Exactly solvable pieces for the SU(4) Heisenberg model on a modulated body-centred cubic lattice, J = (1/2, 1/3, 3/4, 1)

SU(4) spins, each with four colours, sit on an infinite body-centred cubic lattice with a periodic pattern of couplings. Its 3D cell has four sites (A1 to A4), and A2(1,1,0) is A2 shifted by (1,1,0) cells. Each cell's 16 bonds form four symmetry classes:
class 1, J₁ = 1/2: A1–A4, A2–A3 (making dimers)
class 2, J₂ = 1/3: A1–A2, A1–A2(1,1,0), A3–A4(0,0,−1), A3–A4(−1,−1,−1) (making chains)
class 3, J₃ = 3/4: A1–A4(−1,−1,0), A2–A3(−1,−1,0) (making dimers)
class 4, J₄ = 1: A1–A1(1,0,0), A1–A1(0,1,0), A2–A2(1,0,0), A2–A2(0,1,0), A3–A3(1,0,0), A3–A3(0,1,0), A4–A4(1,0,0), A4–A4(0,1,0) (making sheets)
H = Σ J Pᵢⱼ counts each bond once, and Pᵢⱼ swaps two sites' colours. Bound the ground-state energy per site, e.

Decimal bounds are rounded outwards (lower ones down, upper ones up). Gaps and percentages come from the printed numbers.

Let pₖ be the mean of ⟨P⟩ over class k. The classes have 1/2, 1, 1/2 and 2 bonds per site, so e = (1/4)p₁ + (1/3)p₂ + (3/8)p₃ + 2p₄. An operator inequality on a small piece, averaged over its symmetry copies, constrains p₁, p₂, p₃ and p₄ in any state. Minimizing e under such constraints gives a lower bound. A piece's sites are numbered as listed. The sum C of all swaps within a set equals Σ (column − row) over the boxes of its Young diagram, which has at most four rows, and subsets' diagrams combine by the Littlewood–Richardson rule. Diagrams are given by row lengths, in the order of the C terms.

Single bonds allow −1 ≤ p₁, p₂, p₃, p₄ ≤ 1, so e ≥ −71/24, with the optimum p = (−1, −1, −1, −1).

Stars.
(a) On the five-arm star {A1, A1(1,0,0), A1(−1,0,0), A1(0,1,0), A1(0,−1,0), A4(−1,−1,0)}, P₁₂+P₁₃+P₁₄+P₁₅+P₁₆ = C(1…6) − C(2…6) has minimum −3, at [2,2,1,1] [2,2,1] (C = −5, −2) and [3,1³] [3,1,1] (C = −3, 0), and next −2, for example at [3,2,1] [3,2] (C = 0, 2). Its bonds 1–6 (class 3) and 1–2, 1–3, 1–4, 1–5 (class 4) give p₃ + 4p₄ ≥ −3, which the last optimum's −5 violates.
(b) On the six-arm star {A1, A2, A1(1,0,0), A1(−1,0,0), A1(0,1,0), A1(0,−1,0), A2(1,1,0)}, P₁₂+P₁₃+P₁₄+P₁₅+P₁₆+P₁₇ = C(1…7) − C(2…7) has minimum −3, at [2³,1] [2³] (C = −6, −3), [3,2,1,1] [3,2,1] (C = −3, 0) and [4,1³] [4,1,1] (C = 0, 3), and next −2. Its bonds 1–2, 1–7 (class 2) and 1–3, 1–4, 1–5, 1–6 (class 4) give 2p₂ + 4p₄ ≥ −3, which the last optimum's −6 violates.
(c) The six-arm star {A1, A4, A1(1,0,0), A1(−1,0,0), A1(0,1,0), A1(0,−1,0), A4(−1,−1,0)} has the levels of (b). Its bonds 1–2 (class 1), 1–7 (class 3) and 1–3, 1–4, 1–5, 1–6 (class 4) give p₁ + p₃ + 4p₄ ≥ −3, which the last optimum's −6 violates.
(d) On the seven-arm star {A1, A2, A1(1,0,0), A1(−1,0,0), A1(0,1,0), A1(0,−1,0), A2(1,1,0), A4(−1,−1,0)}, P₁₂+P₁₃+P₁₄+P₁₅+P₁₆+P₁₇+P₁₈ = C(1…8) − C(2…8) has minimum −3, at [3,2,2,1] [3,2,2] (C = −4, −1), [3,3,1,1] [3,3,1] (C = −2, 1), [4,2,1,1] [4,2,1] (C = 0, 3) and others, and next −2. Its bonds 1–2, 1–7 (class 2), 1–8 (class 3) and 1–3, 1–4, 1–5, 1–6 (class 4) give 2p₂ + p₃ + 4p₄ ≥ −3, which the last optimum's −7 violates.
By (a), (b), (c) and (d), e = (1/12)(p₃ + 4p₄) + (1/8)(2p₂ + 4p₄) + (1/4)(p₁ + p₃ + 4p₄) + (1/24)(2p₂ + p₃ + 4p₄) ≥ −1/4 − 3/8 − 3/4 − 1/8 = −3/2, now at p = (0, 0, 0, −3/4).

Complete multipartite pieces.
(e) On the complete bipartite graph of 2 + 3 sites {A1, A4(−1,0,0), A4, A1(0,1,0), A4(−1,−1,0)}, P₁₃+P₁₄+P₁₅+P₂₃+P₂₄+P₂₅ = C(1…5) − C(3…5) − C(1,2) has minimum −4, at [2,1³] [2,1] [1,1] (C = −5, 0, −1), and next −3, for example at [2,1³] [1³] [2] (C = −5, −3, 1). Its bonds 1–3 (class 1), 1–5, 2–4 (class 3) and 1–4, 2–3, 2–5 (class 4) give p₁ + 2p₃ + 3p₄ ≥ −4, which the last optimum's −9/4 satisfies.
They gain nothing, as p = (0, 0, 0, −3/4) still satisfies all 12 inequalities kept for these pieces. The others aren't listed here.

Trial states give upper bounds.
A group of n sites, antisymmetrized in n colours, has P = −1 inside. Between groups of n and m sites with s colours in common, ⟨P⟩ = s/(nm).
Colour {A1, A1(0,1,0), A1(0,−1,0)} with 1,2,3, {A2, A2(0,1,0), A2(0,−1,0)} with 1,2,4, {A3, A3(0,1,0), A3(0,−1,0)} with 1,2,3 and {A4, A4(0,1,0), A4(0,−1,0)} with 1,2,4, and repeat by (1,3,0), (1,0,0) and (0,0,1). Then p₁ = 2/9, p₂ = 2/9, p₃ = 2/9 and p₄ = (8 × (−1) + 16 × 1/3)/24 = −1/9, so e ≤ −1/108 < −0.0092.
Colour {A1, A1(0,−1,0), A4(−1,−1,0), A4(−1,−2,0)} with 1,2,3,4 and {A2, A2(0,1,0), A3(−1,0,0), A3(−1,−1,0)} with 1,2,3,4, and repeat by (1,2,0), (1,0,0) and (0,0,1). Then p₁ = 1/4, p₂ = 1/4, p₃ = −1 and p₄ = (4 × (−1) + 12 × 1/4)/16 = −1/16, so e ≤ −17/48 < −0.3541.
Random colours have e = 71/96, and the second state gains 35/32 on that.

Each row keeps the pieces above it, except in the last column. Gaps run from the exact fractions above to the −17/48 of the second state, relative to that gain.
pieces added | inequalities kept for these pieces (the strongest for each left side) | e ≥ | gap | e ≥ from these and single bonds
single bonds | 8 | −2.9584 | 238% | −2.9584
stars | 34 | −1.5000 | 105% | −1.5000
complete multipartite pieces | 12 | −1.5000 | 105% | −2.1250
The last column also rests on:
  p₁ + p₃ + 4p₄ ≥ −4, from equal weights on the complete bipartite graph of 2 + 3 sites {A1, A1(1,1,0), A4, A1(1,0,0), A1(0,1,0)}
  2p₂ + 4p₄ ≥ −4, from equal weights on the complete bipartite graph of 2 + 3 sites {A1, A1(1,1,0), A1(1,0,0), A1(0,1,0), A2(1,1,0)}
  for complete multipartite pieces, e = (11/24)p₄ + (1/8)(p₁ + 2p₃ + 3p₄) + (1/8)(p₁ + p₃ + 4p₄) + (1/6)(2p₂ + 4p₄) ≥ −11/24 − 1/2 − 1/2 − 2/3 = −17/8
Of the inequalities kept in all rows together, 39 aren't printed above, as no bound in the table needs them.

So −1.5000 ≤ e ≤ −0.3541. The second state leaves slack 7/4 in (a), 13/4 in (b), 2 in (c) and 9/4 in (d). Multiplied by 1/12, 1/8, 1/4 and 1/24, that is 13%, 35%, 44% and 8% of the gap of 55/48. With e ≤ −17/48, single bonds and the lettered inequalities force p₄ ≤ 0.303.

With unweighted pieces alone, the bound depends on the number of colours as follows:
colours | inequalities that decide | e ≥
2 | p₃ + 4p₄ ≥ −1 (five-arm star); 2p₂ + 4p₄ ≥ −1 (six-arm star); p₁ + p₃ + 4p₄ ≥ −1 (six-arm star); 2p₂ + p₃ + 4p₄ ≥ −1 (seven-arm star) | −1/2
3 | p₃ + 4p₄ ≥ −2 (five-arm star); 2p₂ + 4p₄ ≥ −2 (six-arm star); p₁ + p₃ + 4p₄ ≥ −2 (six-arm star); 2p₂ + p₃ + 4p₄ ≥ −2 (seven-arm star) | −1
4 | p₃ + 4p₄ ≥ −3 (five-arm star); 2p₂ + 4p₄ ≥ −3 (six-arm star); p₁ + p₃ + 4p₄ ≥ −3 (six-arm star); 2p₂ + p₃ + 4p₄ ≥ −3 (seven-arm star) | −3/2
5 | p₃ + 4p₄ ≥ −4 (five-arm star); 2p₂ + 4p₄ ≥ −4 (six-arm star); p₁ + p₃ + 4p₄ ≥ −4 (six-arm star); 2p₂ + p₃ + 4p₄ ≥ −4 (seven-arm star) | −2
6 | p₄ ≥ −1 (bond); p₁ + p₃ + 4p₄ ≥ −5 (six-arm star); 2p₂ + p₃ + 4p₄ ≥ −5 (seven-arm star); p₁ + 2p₂ + p₃ + 4p₄ ≥ −5 (eight-arm star) | −19/8
8 | p₁ ≥ −1 (bond); p₃ ≥ −1 (bond); p₄ ≥ −1 (bond); p₁ + 2p₂ + p₃ + 4p₄ ≥ −7 (eight-arm star) | −67/24